Bounding the doublet–quartet gap

Example 1: the radical C₂H₂FS (SMILES [CH]=C(F)S), in the valence orbitals of 6-31G

The radical C₂H₂FS (SMILES [CH]=C(F)S, with its heavy atoms numbered from the left). Its nuclei are fixed at these points, in Å:
C1 0.057 1.17 −1.267
C2 −0.021 0.09 −0.585
F −0.032 −1.162 −1.042
S −0.049 0.1 1.264
H5 0.047 2.217 −1.108
H6 0.813 −0.913 1.367
We keep 23 electrons in 18 localized ROHF/6-31G valence orbitals of the doublet, freeze 16 core electrons and leave out everything beyond the span of the intrinsic atomic orbitals (built on a minimal ANO-RCC basis). Filled in Hartree–Fock: 1 = σ(C1–C2), 2 = π(C1–C2), 3 = σ(C1–H5), 4 = σ(C2–F), 5 = σ(C2–S), 6 = s(F), 7 = p(F), 8 = p′(F), 9 = sp(S), 10 = p(S), 11 = σ(S–H6). Half filled: 12 = sp(C1). Empty: 13 = σ*(C1–C2), 14 = π*(C1–C2), 15 = σ*(C1–H5), 16 = σ*(C2–F), 17 = σ*(C2–S), 18 = σ*(S–H6).

H is the Hamiltonian in these orbitals, defined by its integrals rounded to doubles, and E(doublet) and E(quartet) are its lowest energies at those spins, in this finite basis and not the continuum. Energies are in millihartree, measured from the Hartree–Fock energy, rounded to −573.63301 hartree. Hartree–Fock means the solution that our iterations reach, which need not be the lowest. Bounds are proved, rounding errors included, and other numbers are only computed. The bounds on each energy are rounded outwards, and their sums and differences come from the printed numbers. A solve can stop short of its optimum, usually by under 0.1 millihartree, so two solves of the same program can differ slightly. We want D = E(quartet) − E(doublet).

On the diagonal of the Fock matrix, the highest occupied orbitals are p(S)↓ at −405, p(S)↑ at −410 and π(C1–C2)↓ at −447, and the lowest empty ones are sp(C1)↓ at 110, π*(C1–C2)↑ at 220 and π*(C1–C2)↓ at 241. For E(quartet), the part of Hartree–Fock below is played by a low determinant that we get from it by removing 2↓ and adding 14↑.

A lower bound L comes from a semidefinite program that writes H − L as a sum of squares, plus terms that vanish at this electron number and spin. The P, Q and G conditions supply the squares O†O in which O is a sum of terms a_p a_q (P), of terms a†_p a†_q (Q), or of terms a†_p a_q and a constant (G). The T2′ condition supplies (C + u)†(C + u) + (C + v)(C + v)†, whose three-body parts cancel. Here C is a sum of cubic terms a†_p a_q a_r, and u and v are sums of single annihilators. We take the state with S_z = S, and use the terms of T2′ that change S_z by ½. The dual program minimizes the energy over one- and two-electron density matrices that give the vanishing terms a zero mean and no allowed square a negative one. No real state need have these relaxed density matrices. A square's mean is a quadratic form in its coefficients, so each condition says that this form's matrix has no negative eigenvalue. To write it, we normal-order the terms with respect to Hartree–Fock, and count distinct products of spin-orbital operators as orthonormal.

Upper bounds come from selected-CI trial states. For each energy we try two or more choices of orbitals and starting point, suggested by a rough solve with T2′ in full, and keep the most promising.

Errors don't cancel when we bound each energy separately: a lower bound on D needs lower bounds on the energies that it adds and upper bounds on those that it subtracts. We first compute a series of bounds on each energy, from cheap to costly. To see which of them matter for D, we then start from the cheapest and bring in the others one at a time. Each step goes where the slack is, as judged from the bounds already in use. We estimate each energy as its trial state's plus the second-order perturbation correction, and a bound's slack as its distance from that estimate. If a lower bound passes the estimate, we measure the slack from that bound instead. Where a second-order correction has too many terms to sum, we estimate it from a random sample of them. Until the sign of D is proved, we aim to prove the sign of its present estimate. A lower bound is raised by allowing T2′ on more index triples pqr, with any u and v. Occupied means filled or half filled in Hartree–Fock. We give the lowest eigenvalue of that T2′ matrix at the previous lower bound's relaxed density matrices, in thousandths. A negative eigenvalue is a violation, and any above −0.05 is shown as 0.

We start with the smallest trial states, and the lower bounds from P, Q and G alone:
energy | determinants | in | upper bound | correction | estimate | lower bound
E(doublet) | 1,000 | localized orbitals | −148.12 | −28.54 | −176.66 | −220.52
E(quartet) | 3,000 | localized orbitals | 39.47 | −9.41 | 30.06 | −12.62
So D ≥ −12.62 + 148.12 = 135.50 and D ≤ 39.47 + 220.52 = 259.99, and we estimate D ≈ 206.72.

That already proves that the doublet lies below the quartet. We go on to narrow the interval.

Step 1. The slack that we can reduce is 43.86 below E(doublet), 28.54 above E(doublet), 42.68 below E(quartet) and 9.41 above E(quartet).
We take the next lower bound on E(doublet), which allows T2′ on the 4320 triples with at least two indices occupied, where the lowest eigenvalue is −28.5. Then E(doublet) ≥ −185.76, which gains 34.76.
So D ≤ 39.47 + 185.76 = 225.23.

Step 2. The slack that we can reduce is 9.10 below E(doublet), 28.54 above E(doublet), 42.68 below E(quartet) and 9.41 above E(quartet).
We take the next lower bound on E(quartet), which allows T2′ on the 4732 triples with at least two indices occupied, where the lowest eigenvalue is −27.7. Then E(quartet) ≥ 18.14, which gains 30.76.
So D ≥ 18.14 + 148.12 = 166.26.

Step 3. The slack that we can reduce is 9.10 below E(doublet), 28.54 above E(doublet), 11.92 below E(quartet) and 9.41 above E(quartet).
We take the next trial state for E(doublet), of about 5,000 determinants. Then E(doublet) ≤ −165.43, which gains 17.31, and the correction of −7.01 makes the estimate −172.44.
So D ≥ 18.14 + 165.43 = 183.57.

Step 4. The slack that we can reduce is 13.32 below E(doublet), 7.01 above E(doublet), 11.92 below E(quartet) and 9.41 above E(quartet).
We take the next lower bound on E(doublet), which allows T2′ on the 5184 triples with q or r occupied, where the lowest eigenvalue is −6.1. Then E(doublet) ≥ −177.80, which gains 7.96.
So D ≤ 39.47 + 177.80 = 217.27.

Step 5. The slack that we can reduce is 5.36 below E(doublet), 7.01 above E(doublet), 11.92 below E(quartet) and 9.41 above E(quartet).
We take the next lower bound on E(quartet), which allows T2′ on the 5382 triples with q or r occupied, where the lowest eigenvalue is −3.9. Then E(quartet) ≥ 23.43, which gains 5.29.
So D ≥ 23.43 + 165.43 = 188.86.

Step 6. The slack that we can reduce is 5.36 below E(doublet), 7.01 above E(doublet), 6.63 below E(quartet) and 9.41 above E(quartet).
We take the next trial state for E(quartet), of about 15,000 determinants. Then E(quartet) ≤ 31.89, which gains 7.58, and the correction of −3.58 makes the estimate 28.31.
So D ≤ 31.89 + 177.80 = 209.69.

Step 7. The slack that we can reduce is 5.36 below E(doublet), 7.01 above E(doublet), 4.88 below E(quartet) and 3.58 above E(quartet).
We take the next trial state for E(doublet), of about 25,000 determinants. Then E(doublet) ≤ −169.91, which gains 4.48, and the correction of −2.03 makes the estimate −171.94.
So D ≥ 23.43 + 169.91 = 193.34.

Step 8. The slack that we can reduce is 5.86 below E(doublet), 2.03 above E(doublet), 4.88 below E(quartet) and 3.58 above E(quartet).
We take the next lower bound on E(doublet), which allows T2′ on all 5832 triples, where the lowest eigenvalue is −1.8. Then E(doublet) ≥ −173.99, which gains 3.81.
So D ≤ 31.89 + 173.99 = 205.88.

Step 9. The slack that we can reduce is 2.03 above E(doublet), 4.88 below E(quartet) and 3.58 above E(quartet).
We take the next lower bound on E(quartet), which allows T2′ on all 5832 triples, where the lowest eigenvalue is −1.5. Then E(quartet) ≥ 26.54, which gains 3.11.
So D ≥ 26.54 + 169.91 = 196.45.

Step 10. The slack that we can reduce is 2.03 above E(doublet) and 3.58 above E(quartet).
We take the next trial state for E(quartet), of about 75,000 determinants. Then E(quartet) ≤ 29.09, which gains 2.80, and the correction of −1.21 makes the estimate 27.88.
So D ≤ 29.09 + 173.99 = 203.08.

Step 11. The slack that we can reduce is 2.03 above E(doublet) and 1.21 above E(quartet).
We take the next trial state for E(doublet), of about 120,000 determinants. Then E(doublet) ≤ −171.67, which gains 1.76, and the correction of −0.64 makes the estimate −172.31.
So D ≥ 26.54 + 171.67 = 198.21.

Step 12. The slack that we can reduce is 0.64 above E(doublet) and 1.21 above E(quartet).
We take the next trial state for E(quartet), of about 750,000 determinants. Then E(quartet) ≤ 27.90, which gains 1.19, and the correction of −0.14 makes the estimate 27.76.
So D ≤ 27.90 + 173.99 = 201.89.

Step 13. The slack that we can reduce is 0.64 above E(doublet) and 0.14 above E(quartet).
We take the next trial state for E(doublet), of about 1.6 million determinants. Then E(doublet) ≤ −172.40, which gains 0.73, and the correction of −0.06 makes the estimate −172.46.
So D ≥ 26.54 + 172.40 = 198.94.

Step 14. The slack that we can reduce is 0.14 above E(quartet).
We take the next trial state for E(quartet), of about 1.6 million determinants. Then E(quartet) ≤ 27.81, which gains 0.09, and the correction of −0.06 makes the estimate 27.75.
So D ≤ 27.81 + 173.99 = 201.80.

In the end 198.94 ≤ D ≤ 201.80, which is about 5.41 to 5.49 eV. The estimated slack that remains is 2.74 in the lower bounds and 0.12 in the upper bounds.

From the best trial state for E(doublet) to that for E(quartet), the occupations that change most are π*(C1–C2) by +0.89 and π(C1–C2) by −0.78.

Example 2: the thioformyl radical with its C–S bond stretched to 2.05 Å, in 6-31G

The definitions and methods carry over from above, with every symbol now referring to this example.

The thioformyl radical (CHS, SMILES [CH]=S), with its C–S bond stretched from 1.56 to 2.05 Å. Its nuclei are fixed at these points, in Å:
C 0.188 1.384 0
S −0.035 −0.653 0
H −0.57 2.148 0
We keep 11 electrons in 18 localized ROHF/6-31G orbitals of the doublet, and freeze 12 core electrons. Filled in Hartree–Fock: 1 = σ(C–S), 2 = πz(C–S), 3 = σ(C–H), 4 = s(S), 5 = p(S). Half filled: 6 = sp(C). Empty: 7 = σ*(C–S), 8 = πz*(C–S), 9 = σ*(C–H). Outer (empty, and beyond the valence shells): 10–13 = s, px, py, pz on C; 14–17 = s, px, py, pz on S; 18 = s on H.

Energies are in millihartree, measured from the Hartree–Fock energy, rounded to −435.74432 hartree. We want D = E(quartet) − E(doublet).

On the diagonal of the Fock matrix, the highest occupied orbitals are πz(C–S)↓ at −361, p(S)↓ at −362 and πz(C–S)↑ at −368, and the lowest empty ones are πz*(C–S)↑ at 10, πz*(C–S)↓ at 41 and sp(C)↓ at 57. For E(quartet), the part of Hartree–Fock below is played by a low determinant that we get from it by removing 2↓ and adding 8↑.

Occupied means filled or half filled in Hartree–Fock, and outer orbitals are the empty ones beyond the valence shells.

We start with the smallest trial states, and the lower bounds from P, Q and G alone:
energy | determinants | in | upper bound | correction | estimate | lower bound
E(doublet) | 2,000 | localized orbitals | −164.98 | −21.58 | −186.56 | −241.03
E(quartet) | 3,000 | natural orbitals | −133.93 | −9.95 | −143.88 | −181.45
So D ≥ −181.45 + 164.98 = −16.47 and D ≤ −133.93 + 241.03 = 107.10, and we estimate D ≈ 42.68.

Step 1, aiming to prove D > 0. The slack that we can reduce is 21.58 above E(doublet) and 37.57 below E(quartet).
We take the next lower bound on E(quartet), which allows T2′ on the 882 triples with q and r occupied, where the lowest eigenvalue is −16.5. Then E(quartet) ≥ −168.77, which gains 12.68.
So D ≥ −168.77 + 164.98 = −3.79.

Step 2, aiming to prove D > 0. The slack that we can reduce is 21.58 above E(doublet) and 24.89 below E(quartet).
We take the next lower bound on E(quartet), which allows T2′ on the 2916 triples with at most one outer index, where the lowest eigenvalue is −26.7. Then E(quartet) ≥ −152.54, which gains 16.23.
So D ≥ −152.54 + 164.98 = 12.44.

That proves that the doublet lies below the quartet. We go on to narrow the interval.

Step 3. The slack that we can reduce is 54.47 below E(doublet), 21.58 above E(doublet), 8.66 below E(quartet) and 9.95 above E(quartet).
We take the next lower bound on E(doublet), which allows T2′ on the 648 triples with q and r occupied, where the lowest eigenvalue is −22.8. Then E(doublet) ≥ −230.02, which gains 11.01.
So D ≤ −133.93 + 230.02 = 96.09.

Step 4. The slack that we can reduce is 43.46 below E(doublet), 21.58 above E(doublet), 8.66 below E(quartet) and 9.95 above E(quartet).
We take the next lower bound on E(doublet), which allows T2′ on the 2916 triples with at most one outer index, where the lowest eigenvalue is −32.9. Then E(doublet) ≥ −200.83, which gains 29.19.
So D ≤ −133.93 + 200.83 = 66.90.

Step 5. The slack that we can reduce is 14.27 below E(doublet), 21.58 above E(doublet), 8.66 below E(quartet) and 9.95 above E(quartet).
We take the next trial state for E(doublet), of about 20,000 determinants. Then E(doublet) ≤ −184.57, which gains 19.59, and the correction of −4.90 makes the estimate −189.47.
So D ≥ −152.54 + 184.57 = 32.03.

Step 6. The slack that we can reduce is 11.36 below E(doublet), 4.90 above E(doublet), 8.66 below E(quartet) and 9.95 above E(quartet).
We take the next lower bound on E(doublet), which allows T2′ on all 5832 triples, where the lowest eigenvalue is −4.2. Then E(doublet) ≥ −193.13, which gains 7.70.
So D ≤ −133.93 + 193.13 = 59.20.

Step 7. The slack that we can reduce is 4.90 above E(doublet), 8.66 below E(quartet) and 9.95 above E(quartet).
We take the next trial state for E(quartet), of about 30,000 determinants. Then E(quartet) ≤ −142.01, which gains 8.08, and the correction of −2.48 makes the estimate −144.49.
So D ≤ −142.01 + 193.13 = 51.12.

Step 8. The slack that we can reduce is 4.90 above E(doublet), 8.05 below E(quartet) and 2.48 above E(quartet).
We take the next lower bound on E(quartet), which allows T2′ on all 5832 triples, where the lowest eigenvalue is −3.6. Then E(quartet) ≥ −145.87, which gains 6.67.
So D ≥ −145.87 + 184.57 = 38.70.

Step 9. The slack that we can reduce is 4.90 above E(doublet) and 2.48 above E(quartet).
We take the next trial state for E(doublet), of about 100,000 determinants. Then E(doublet) ≤ −188.28, which gains 3.71, and the correction of −1.40 makes the estimate −189.68.
So D ≥ −145.87 + 188.28 = 42.41.

Step 10. The slack that we can reduce is 1.40 above E(doublet) and 2.48 above E(quartet).
We take the next trial state for E(quartet), of about 600,000 determinants. Then E(quartet) ≤ −144.19, which gains 2.18, and the correction of −0.16 makes the estimate −144.35.
So D ≤ −144.19 + 193.13 = 48.94.

Step 11. The slack that we can reduce is 1.40 above E(doublet) and 0.16 above E(quartet).
We take the next trial state for E(doublet), of about 1.8 million determinants. Then E(doublet) ≤ −189.74, which gains 1.46, and the correction of −0.06 makes the estimate −189.80.
So D ≥ −145.87 + 189.74 = 43.87.

Step 12. The slack that we can reduce is 0.16 above E(quartet).
We take the next trial state for E(quartet), of about 1.6 million determinants. Then E(quartet) ≤ −144.31, which gains 0.12, and the correction of −0.04 makes the estimate −144.35.
So D ≤ −144.31 + 193.13 = 48.82.

In the end 43.87 ≤ D ≤ 48.82, which is about 1.19 to 1.33 eV. The estimated slack that remains is 4.85 in the lower bounds and 0.10 in the upper bounds.

From the best trial state for E(doublet) to that for E(quartet), the occupations that change most are πz(C–S) by −0.70 and πz*(C–S) by +0.69.

Example 3: the radical cation of borole with its C5–H10 bond stretched to 1.40 Å, in the valence orbitals of 6-31G

The definitions and methods carry over from above, with every symbol now referring to this example.

C₄H₅B⁺, the radical cation of borole (SMILES B1C=CC=C1, with its heavy atoms numbered from the left), with its C5–H10 bond stretched from 1.08 to 1.40 Å. Its nuclei are fixed at these points, in Å:
B −0.176 −1.28 0.015
C2 0.191 −0.39 −1.211
C3 −0.074 0.877 −0.745
C4 −0.079 0.904 0.692
C5 0.183 −0.344 1.209
H6 −0.916 −2.174 0.03
H7 0.458 −0.639 −2.226
H8 −0.251 1.747 −1.363
H9 −0.26 1.798 1.275
H10 0.52 −0.614 2.54
We keep 23 electrons in 25 localized ROHF/6-31G valence orbitals of the doublet, freeze 10 core electrons and leave out everything beyond the span of the intrinsic atomic orbitals (built on a minimal ANO-RCC basis). Filled in Hartree–Fock: 1 = σ(B–C2), 2 = σ(B–C5), 3 = σ(B–H6), 4 = σ(C2–C3), 5 = p(C2) + p(C3) + p(C4) + p(C5), 6 = σ(C2–H7), 7 = σ(C3–C4), 8 = σ(C3–H8), 9 = σ(C4–C5), 10 = σ(C4–H9), 11 = σ(C5–H10). Half filled: 12 = p(C2) + p(C3) − p(C4) − p(C5). Empty: 13 = p(B), 14 = σ*(B–C2), 15 = σ*(B–C5), 16 = σ*(B–H6), 17 = π*(C2–C3), 18 = σ*(C2–C3), 19 = σ*(C2–H7), 20 = σ*(C3–C4), 21 = σ*(C3–H8), 22 = π*(C4–C5), 23 = σ*(C4–C5), 24 = σ*(C4–H9), 25 = σ*(C5–H10).

Energies are in millihartree, measured from the Hartree–Fock energy, rounded to −178.61348 hartree. We want D = E(quartet) − E(doublet).

On the diagonal of the Fock matrix, the highest occupied orbitals are p(C2) + p(C3) − p(C4) − p(C5)↑ at −561, p(C2) + p(C3) + p(C4) + p(C5)↓ at −631 and p(C2) + p(C3) + p(C4) + p(C5)↑ at −719, and the lowest empty ones are p(C2) + p(C3) − p(C4) − p(C5)↓ at −217, p(B)↑ at −32 and p(B)↓ at −25. For E(quartet), the part of Hartree–Fock below is played by a low determinant that we get from it by removing 3↓ and adding 13↑.

Occupied means filled or half filled in Hartree–Fock.

We start with the smallest trial states, and the lower bounds from P, Q and G alone:
energy | determinants | in | upper bound | correction | estimate | lower bound
E(doublet) | 2,000 | localized orbitals | −253.52 | −44.46 | −297.98 | −462.38
E(quartet) | 3,000 | localized orbitals | −72.28 | −49.95 | −122.23 | −306.19
So D ≥ −306.19 + 253.52 = −52.67 and D ≤ −72.28 + 462.38 = 390.10, and we estimate D ≈ 175.75.

Step 1, aiming to prove D > 0. The slack that we can reduce is 44.46 above E(doublet) and 183.96 below E(quartet).
We take the next lower bound on E(quartet), which allows T2′ on the 4225 triples with q and r occupied, where the lowest eigenvalue is −67.0. Then E(quartet) ≥ −233.03, which gains 73.16.
So D ≥ −233.03 + 253.52 = 20.49.

That proves that the doublet lies below the quartet. We go on to narrow the interval.

Step 2. The slack that we can reduce is 164.40 below E(doublet), 44.46 above E(doublet), 110.80 below E(quartet) and 49.95 above E(quartet).
We take the next lower bound on E(doublet), which allows T2′ on the 3600 triples with q and r occupied, where the lowest eigenvalue is −44.5. Then E(doublet) ≥ −388.18, which gains 74.20.
So D ≤ −72.28 + 388.18 = 315.90.

Step 3. The slack that we can reduce is 90.20 below E(doublet), 44.46 above E(doublet), 110.80 below E(quartet) and 49.95 above E(quartet).
We take the next lower bound on E(quartet), which allows T2′ on the 12025 triples with q or r occupied, where the lowest eigenvalue is −72.4. Then E(quartet) ≥ −162.93, which gains 70.10.
So D ≥ −162.93 + 253.52 = 90.59.

Step 4. The slack that we can reduce is 90.20 below E(doublet), 44.46 above E(doublet), 40.70 below E(quartet) and 49.95 above E(quartet).
We take the next lower bound on E(doublet), which allows T2′ on the 11400 triples with q or r occupied, where the lowest eigenvalue is −36.6. Then E(doublet) ≥ −327.75, which gains 60.43.
So D ≤ −72.28 + 327.75 = 255.47.

Step 5. The slack that we can reduce is 29.77 below E(doublet), 44.46 above E(doublet), 40.70 below E(quartet) and 49.95 above E(quartet).
We take the next trial state for E(quartet), of about 60,000 determinants. Then E(quartet) ≤ −115.47, which gains 43.19, and the correction of −17.26 makes the estimate −132.73.
So D ≤ −115.47 + 327.75 = 212.28.

Step 6. The slack that we can reduce is 29.77 below E(doublet), 44.46 above E(doublet), 30.20 below E(quartet) and 17.26 above E(quartet).
We take the next trial state for E(doublet), of about 10,000 determinants. Then E(doublet) ≤ −278.43, which gains 24.91, and the correction of −24.25 makes the estimate −302.68.
So D ≥ −162.93 + 278.43 = 115.50.

Step 7. The slack that we can reduce is 25.07 below E(doublet), 24.25 above E(doublet), 30.20 below E(quartet) and 17.26 above E(quartet).
We take the next lower bound on E(quartet), which allows T2′ on all 15625 triples, where the lowest eigenvalue is −7.5. Then E(quartet) ≥ −148.78, which gains 14.15.
So D ≥ −148.78 + 278.43 = 129.65.

Step 8. The slack that we can reduce is 25.07 below E(doublet), 24.25 above E(doublet) and 17.26 above E(quartet).
We take the next lower bound on E(doublet), which allows T2′ on all 15625 triples, where the lowest eigenvalue is −4.7. Then E(doublet) ≥ −315.54, which gains 12.21.
So D ≤ −115.47 + 315.54 = 200.07.

Step 9. The slack that we can reduce is 24.25 above E(doublet) and 17.26 above E(quartet).
We take the next trial state for E(doublet), of about 100,000 determinants. Then E(doublet) ≤ −296.63, which gains 18.20, and the correction of −11.84 makes the estimate −308.47.
So D ≥ −148.78 + 296.63 = 147.85.

Step 10. The slack that we can reduce is 11.84 above E(doublet) and 17.26 above E(quartet).
We take the next trial state for E(quartet), of about 600,000 determinants. Then E(quartet) ≤ −129.23, which gains 13.76, and the correction of −8.59 makes the estimate −137.82.
So D ≤ −129.23 + 315.54 = 186.31.

Step 11. The slack that we can reduce is 11.84 above E(doublet) and 8.59 above E(quartet).
We take the next trial state for E(doublet), of about 500,000 determinants. Then E(doublet) ≤ −303.02, which gains 6.39, and the correction of −6.13 makes the estimate −309.15.
So D ≥ −148.78 + 303.02 = 154.24.

Step 12. The slack that we can reduce is 6.13 above E(doublet) and 8.59 above E(quartet).
We take the next trial state for E(quartet), of about 1.9 million determinants. Then E(quartet) ≤ −132.95, which gains 3.72, and the correction of −4.29 makes the estimate −137.24.
So D ≤ −132.95 + 315.54 = 182.59.

Step 13. The slack that we can reduce is 6.13 above E(doublet).
We take the next trial state for E(doublet), of about 2 million determinants. Then E(doublet) ≤ −306.38, which gains 3.36, and the correction of −3.11 makes the estimate −309.49.
So D ≥ −148.78 + 306.38 = 157.60.

In the end 157.60 ≤ D ≤ 182.59, which is about 4.29 to 4.97 eV. The estimated slack that remains is 17.59 in the lower bounds and 7.40 in the upper bounds.

From the best trial state for E(doublet) to that for E(quartet), the occupations that change most are p(C2) + p(C3) + p(C4) + p(C5) by −0.87, π*(C2–C3) by +0.33, π*(C4–C5) by +0.33 and p(B) by +0.24.